Counting the levels of a sum of two powers

In the continuum in three dimensions, H = −∇² + V(r) (ħ = 1, mass ½), with V(r) = r^(3/2) + 0.2√r. For E = 12, 9 and 7, limit the number N(ℓ) of levels below E with angular momentum ℓ, and the total Σ(2ℓ + 1)N(ℓ).

Limits and their constants are rounded outwards to the digits shown (lower ones down, upper ones up), before being turned into whole counts. The tables' limits and the percentages come from the printed numbers.

In t = ln r, N(ℓ) counts the levels of −d²/dt² − q below −λ², where λ = ℓ + ½ and q = r²(E − V). At E = 12, q = 12r² − 0.2r^(5/2) − r^(7/2), which peaks at r ≈ 3.5 and vanishes at 5.11. As q ≤ 62.21 ≤ 8.5², only ℓ ≤ 7 can count (Hardy). Each nodal interval needs its own share of ∫q₊^p dt, where q₊ = max(q, 0) (Bargmann for p = 1, otherwise Glaser–Martin–Grosse–Thirring):
∫q₊ dt ≈ 65.771, times 1/2, gives N ≤ 32.89/λ
∫q₊² dt ≈ 2745.5, times 3/16, gives N ≤ 514.8/λ³
∫q₊⁴ dt ≈ 7311500, times 945/8192, gives N ≤ 843500/λ⁷
∫√q₊ dt ≈ 12.965, times 2/π, gives N ≤ 8.26, as V is monotonic (Calogero–Cohn)
Solvable wells in t, with y ∝ r^b, give both limits. Morse's c + A(2y − y²) has ⌈(√A − √(λ² − c))/|b| − ½⌉ levels. A negative count means none. Interval arithmetic proves:
(a) Aimed at ℓ = 0, y = (r/3.5)² allows q ≥ 62(2y − y²), so N ≥ ⌈3.437 − λ/2⌉.
(b) Aimed at ℓ = 0, y = (r/3.5)^(3/2) allows q ≤ 63(2y − y²), so N ≤ ⌈4.792 − 2λ/3⌉.
The table has the three integral limits that depend on λ, which are to be rounded down, and the lettered ones, which are to be rounded up. Then come the range that all the limits prove, Calogero and Cohn's included, and the true N from a validated node count.
ℓ | p=1 | p=2 | p=4 | (a) | (b) | proved | N
0 | 65.8 | 4120 | 108000000 | 3.18 | 4.46 | 4–5 | 4
1 | 21.93 | 153 | 49400 | 2.68 | 3.80 | 3–4 | 3
2 | 13.2 | 32.95 | 1390 | 2.18 | 3.13 | 3–4 | 3
3 | 9.40 | 12.1 | 132 | 1.68 | 2.46 | 2–3 | 2
4 | 7.31 | 5.65 | 22.6 | 1.18 | 1.80 | 2 | 2
5 | 5.98 | 3.10 | 5.55 | 0.68 | 1.13 | 1–2 | 1
6 | 5.06 | 1.88 | 1.73 | 0.18 | 0.46 | 1 | 1
7 | 4.39 | 1.23 | 0.64 | −0.32 | −0.20 | 0 | 0
The total, 84, is bracketed by 4 + 9 + 15 + 14 + 18 + 11 + 13 = 84 and 5 + 12 + 20 + 21 + 18 + 22 + 13 = 111. For ℓ ≤ 7, Bargmann alone allows 499, and all the integrals 219. Numerically, as λ rises from ½, N drops at λ ≈ 1.24, 3.17, 5.07 and 6.95. These have Σλ ≈ 16.43 and Σλ³ ≈ 499.8, which are 50% and 97% of their Lieb–Thirring limits, 32.89 and 514.8.

At E = 9, q = 9r² − 0.2r^(5/2) − r^(7/2), which peaks at r ≈ 2.9 and vanishes at 4.19. As q ≤ 31.3 ≤ 6.5², only ℓ ≤ 5 can count. The integrals are about 33.107, 695.24, 468590 and 9.2011, so N ≤ 16.56/λ, 130.4/λ³, 54060/λ⁷ and 5.86.
(a) Aimed at ℓ = 0, y = (r/2.9)² allows q ≥ 31(2y − y²), so N ≥ ⌈2.283 − λ/2⌉.
(b) Aimed at ℓ = 0, y = (r/2.9)^(3/2) allows q ≤ 32(2y − y²), so N ≤ ⌈3.272 − 2λ/3⌉.
ℓ | p=1 | p=2 | p=4 | (a) | (b) | proved | N
0 | 33.2 | 1050 | 6920000 | 2.03 | 2.94 | 3 | 3
1 | 11.1 | 38.7 | 3170 | 1.53 | 2.28 | 2–3 | 2
2 | 6.63 | 8.35 | 88.6 | 1.03 | 1.61 | 2 | 2
3 | 4.74 | 3.05 | 8.41 | 0.53 | 0.94 | 1 | 1
4 | 3.68 | 1.44 | 1.45 | 0.03 | 0.28 | 1 | 1
5 | 3.02 | 0.79 | 0.36 | −0.47 | −0.39 | 0 | 0
The total, 35, is bracketed by 3 + 6 + 10 + 7 + 9 = 35 and 3 + 9 + 10 + 7 + 9 = 38.

At E = 7, q = 7r² − 0.2r^(5/2) − r^(7/2), which peaks at r ≈ 2.4 and vanishes at 3.53. As q ≤ 17.13 ≤ 4.5², only ℓ ≤ 3 can count. The integrals are about 18.128, 208.321, 42046 and 6.8104, so N ≤ 9.064/λ, 39.07/λ³, 4851/λ⁷ and 4.34.
(a) Aimed at ℓ = 0, y = (r/2.4)² allows q ≥ 17(2y − y²), so N ≥ ⌈1.561 − λ/2⌉.
(b) Aimed at ℓ = 2, y = (r/2.4)^(3/2) allows q ≤ 0.14 + 17(2y − y²), so N ≤ ⌈2.249 − 2√(λ² − 0.14)/3⌉.
(c) Aimed at ℓ = 0, y = (r/2.3)^(3/2) allows q ≤ 18(2y − y²), so N ≤ ⌈2.329 − 2λ/3⌉.
ℓ | p=1 | p=2 | p=4 | (a) | (b) | (c) | proved | N
0 | 18.2 | 313 | 621000 | 1.31 | 2.03 | 1.996 | 2 | 2
1 | 6.05 | 11.6 | 284 | 0.81 | 1.29 | 1.33 | 1–2 | 1
2 | 3.63 | 2.51 | 7.95 | 0.31 | 0.61 | 0.67 | 1 | 1
3 | 2.59 | 0.92 | 0.76 | −0.19 | −0.07 | −0.004 | 0 | 0
The total, 10, is bracketed by 2 + 3 + 5 = 10 and 2 + 6 + 5 = 13.